Ground state of 5 logarithmic charges on the half-line x > −2 beside 2 fixed charges

5 classical unit charges move on the half-line x > −2, with the pair energy −ln|x − x′|. Each also has the energy U(x) = (1/2)x − 2 ln|x + 2| − 5 ln|x|, from a uniform field, a charge 2 fixed at −2 and a charge 5 fixed at 0. Find the lowest energy E₀, and how many charges lie on each side of 0.

Bounds, including the cost of any other n, are rounded outwards (lower ones down, upper ones up). Gaps come from the printed bounds.

With the order fixed, and the number n of charges left of 0, every term is convex, so the energy lies above its tangent plane and a stationary point is that sector's minimum. Following Stieltjes, let y = Π(x − x_i). The force on x_i from the other mobile charges is y″/(2y′), and must equal U′ = 1/2 − 2/(x + 2) − 5/x. So (x² + 2x)y″ + (−x² + 12x + 20)y′ vanishes at all 5 zeros of y, and is a multiple of y. The leading power fixes the factor as −5x + λ, with λ still free.

Moving −5xy to the left leaves a tridiagonal eigenvalue problem for λ:
1 ↦ 5x
x ↦ 4x² + 12x + 20
x² ↦ 3x³ + 26x² + 44x
x³ ↦ 2x⁴ + 42x³ + 72x²
x⁴ ↦ x⁵ + 60x⁴ + 104x³
x⁵ ↦ 80x⁵ + 140x⁴
The leading minors of λ minus this matrix, by the three-term recursion, are
λ
λ² − 12λ − 100
λ³ − 38λ² + 36λ + 2600
λ⁴ − 80λ³ + 1416λ² + 3680λ − 87600
λ⁵ − 140λ⁴ + 6008λ³ − 73376λ² − 315888λ + 4715200
λ⁶ − 220λ⁵ + 17068λ⁴ − 542816λ³ + 5355952λ² + 29471040λ − 364952000

The last has 6 real roots. Each gives a y with a different n, as isolating its zeros in interval arithmetic shows, so every sector is covered. Σx and E use the unrounded zeros.
λ | Σx | zeros | n | E, at least
−7.479 | 87.479 | 6.891, 11.122, 16.143, 22.41, 30.912 | 0 | −76.539235
8.033 | 71.967 | −1.507, 9.085, 14.352, 20.733, 29.303 | 1 | −70.0709
25.028 | 54.972 | −1.661, −1.214, 11.903, 18.61, 27.335 | 2 | −58.8885
43.705 | 36.295 | −1.745, −1.416, −0.99, 15.644, 24.802 | 3 | −42.9273
64.183 | 15.817 | −1.798, −1.539, −1.208, −0.818, 21.181 | 4 | −21.9773
86.531 | −6.531 | −1.835, −1.623, −1.352, −1.035, −0.685 | 5 | 4.3026
Each sector attains its E, so −76.539235 ≤ E₀ ≤ −76.539234, with n = 0. Any other n costs at least 6.4 more. For n = 0, y ≈ x⁵ − 87.48x⁴ + 2881x³ − 44492x² + 320500x − 857100.

Cluster bounds, for comparison. Averaging over all subsets of m charges, E is 20/(m(m − 1)) times the mean energy of a subset in the weaker field tU, with t = (m − 1)/4. The same equation gives a subset's minimum. The last column is the gap per pair, relative to the unit coupling.
m | t | best positions | minimum | factor | lower bound | gap
2 | 1/4 | 9.018, 25.97 | −8.14242 | 10 | −81.425 | 49%
3 | 1/2 | 7.862, 16.135, 28.488 | −23.61735 | 10/3 | −78.725 | 22%
4 | 3/4 | 7.267, 12.823, 19.957, 29.936 | −46.42855 | 5/3 | −77.381 | 8.4%